Periodic minorants for the fluxonium potential 0.5φ² − 16 cos φ + 1.6 cos 2φ

A Josephson junction shunted by an inductor, at zero flux, has H = 4n² + V in units of its charging energy, with V = 0.5φ² − 16 cos φ + 1.6 cos 2φ. Here n = −i d/dφ, and φ runs over the whole line. Bound the two lowest levels, E₀ and E₁.

Bounds, including those on π² and E₁ − E₀, are rounded outwards (lower ones down, upper ones up). Gaps come from the printed numbers.

Replacing the cosines by −17.6 leaves an oscillator of frequency √8, so E₀ ≥ −16.19 and E₁ ≥ −13.36. To do better, take a whole number M, put z = cos(φ/M), and keep the first J of the positive terms in φ² = M²[2(1 − z) + (1/3)(1 − z)² + (4/45)(1 − z)³ + …], for |φ| ≤ πM. Neumann cuts at ±πM only lower the levels, so in each parity the lesser of the inner level and the least V outside is a lower bound. With M = 3, V > 26.5 outside, as π² > 9.8, and J = 1 gives V ≥ 51.2z⁶ − 76.8z⁴ − 64z³ + 28.8z² + 39z + 7.4 inside. The inner problem's lowest even and odd states ψ have the sign of a factor G, so μₜ = ∫zᵗGψ dφ are moments of a positive measure (Handy and Bessis). Write (H − E)Gh(z) = GR, with primes for d/dz. Then ∫GRψ dφ = 0 is their recursion.
For E₀, with G = 1 and μ₀ = 1:
  R = ((4/9)z² − 4/9)h″ + (4/9)zh′ + (51.2z⁶ − 76.8z⁴ − 64z³ + 28.8z² + 39z + 7.4 − E)h
  51.2μₜ₊₆ − 76.8μₜ₊₄ − 64μₜ₊₃ + 28.8μₜ₊₂ + 39μₜ₊₁ + [(1/45)(20t² + 333) − E]μₜ − (4/9)t(t − 1)μₜ₋₂ = 0
  μ₆ = (−37 + 5E − 195μ₁ − 144μ₂ + 320μ₃ + 384μ₄)/256
  μ₇ = (−353μ₁ + 45Eμ₁ − 1755μ₂ − 1296μ₃ + 2880μ₄ + 3456μ₅)/2304
  μ₈ = (−919 + 135E − 5265μ₁ − 4714μ₂ + 90Eμ₂ + 5130μ₃ + 7776μ₄ + 5760μ₅)/4608
At E = −10.1,
  h = z⁴ − 3z³ + 3.45z² − 1.804z + 0.3638
  h′ = 4z³ − 9z² + 6.9z − 1.804
  h″ = 12z² − 18z + 6.9
  R = 51.2z¹⁰ − 153.6z⁹ + 99.84z⁸ + 74.0352z⁷ − 25.53344z⁶ − 129.6528z⁵ + (5314909/56250)z⁴ − 5.1884z³ + 1.29644z² − (458261/45000)z + 19799/6000
R is positive for −1 < z < 1, with minimum 4.9×10⁻⁴ at z ≈ 0.899. As h > 0 too, the local energy E + R/h exceeds E, and E₀ > −10.1 (Barta).
For E₁, with G = sin(φ/6) and μ₀ = 1:
  R = ((4/9)z² − 4/9)h″ + ((8/9)z + 4/9)h′ + (51.2z⁶ − 76.8z⁴ − 64z³ + 28.8z² + 39z + 338/45 − E)h
  51.2μₜ₊₆ − 76.8μₜ₊₄ − 64μₜ₊₃ + 28.8μₜ₊₂ + 39μₜ₊₁ + [(2/45)(10t² + 10t + 169) − E]μₜ + (4/9)tμₜ₋₁ − (4/9)t(t − 1)μₜ₋₂ = 0
  μ₆ = (−338 + 45E − 1755μ₁ − 1296μ₂ + 2880μ₃ + 3456μ₄)/2304
  μ₇ = (−20 − 378μ₁ + 45Eμ₁ − 1755μ₂ − 1296μ₃ + 2880μ₄ + 3456μ₅)/2304
  μ₈ = (−934 + 135E − 5345μ₁ − 4804μ₂ + 90Eμ₂ + 5130μ₃ + 7776μ₄ + 5760μ₅)/4608
At E = −0.6,
  h = z⁸ − z⁷ − 0.7z⁶ + z⁵ − 0.1z⁴ − 0.1z³ + 0.13z² − 0.192z + 0.0756
  h′ = 8z⁷ − 7z⁶ − 4.2z⁵ + 5z⁴ − 0.4z³ − 0.3z² + 0.26z − 0.192
  h″ = 56z⁶ − 42z⁵ − 21z⁴ + 20z³ − 1.2z² − 0.6z + 0.26
  R = 51.2z¹⁴ − 51.2z¹³ − 112.64z¹² + 64z¹¹ + 141.44z¹⁰ − 26.92z⁹ − (77302/1125)z⁸ − (266567/11250)z⁷ − (581497/56250)z⁶ + (426263/11250)z⁵ + (455104/28125)z⁴ − (70691/4500)z³ − (394831/112500)z² + (36059/22500)z + 9277/22500
R is positive for −1 < z < 1, with minimum 7.2×10⁻⁴ at z ≈ 0.875. Also h > 0, so E₁ > −0.6.

The table has the best bounds found for other M and J too, each with an exactly checked h. Diagonalization guides the choice of M, E and the highest moment, and the times leave out the lower orders run first. The gap is from E₀'s lower bound to its best upper bound, which is given below, relative to E₁ − E₀ ≈ 9.46.

M | J | highest moment in either parity | E₀ ≥ | E₁ ≥ | gap | seconds
3 | 1 | 24 | −9.6906 | −0.241 | 2.7×10⁻⁴ | 0.6
3 | 2 | 32 | −9.688148 | −0.22800 | 8.3×10⁻⁶ | 1
4 | 1 | 32 | −9.6895 | −0.2348 | 1.5×10⁻⁴ | 1
4 | 3 | 40 | −9.6880723 | −0.2274134 | 2.7×10⁻⁷ | 2
5 | 4 | 48 | −9.68807025 | −0.22740542 | 4.9×10⁻⁸ | 4
6 | 8 | 48 | −9.6880739 | −0.2274094 | 4.3×10⁻⁷ | 5

For M = 4 and J = 3 the potential is (9216z⁸ − 18432z⁶ + 5760z⁴ − 32z³ + 3672z² − 1056z + 224)/45. Moments up to z⁸, z¹², z¹⁶, z²⁰, z²⁴ and z³² give E₀ ≥ −14.5, −10.07, −9.701, −9.6925, −9.68848 and −9.6880723.

From above, a Gaussian of variance v, and φ times it, have the energies
  1/v + 0.5v − 16 exp(−0.5v) + 1.6 exp(−2v)
  3/v + 1.5v − 16(1 − v) exp(−0.5v) + 1.6(1 − 4v) exp(−2v)

oscillator states of each parity | v | E₀ ≤ | E₁ ≤
1 | 0.4 | −9.6807 | −0.191
4 | 0.4 | −9.6880669 | −0.22724
12 | 0.4 | −9.68806979 | −0.22740499
45 | 0.6 | −9.68806979 | −0.22740530

So the best bounds put the transition energy E₁ − E₀ in [9.46066437, 9.46066495].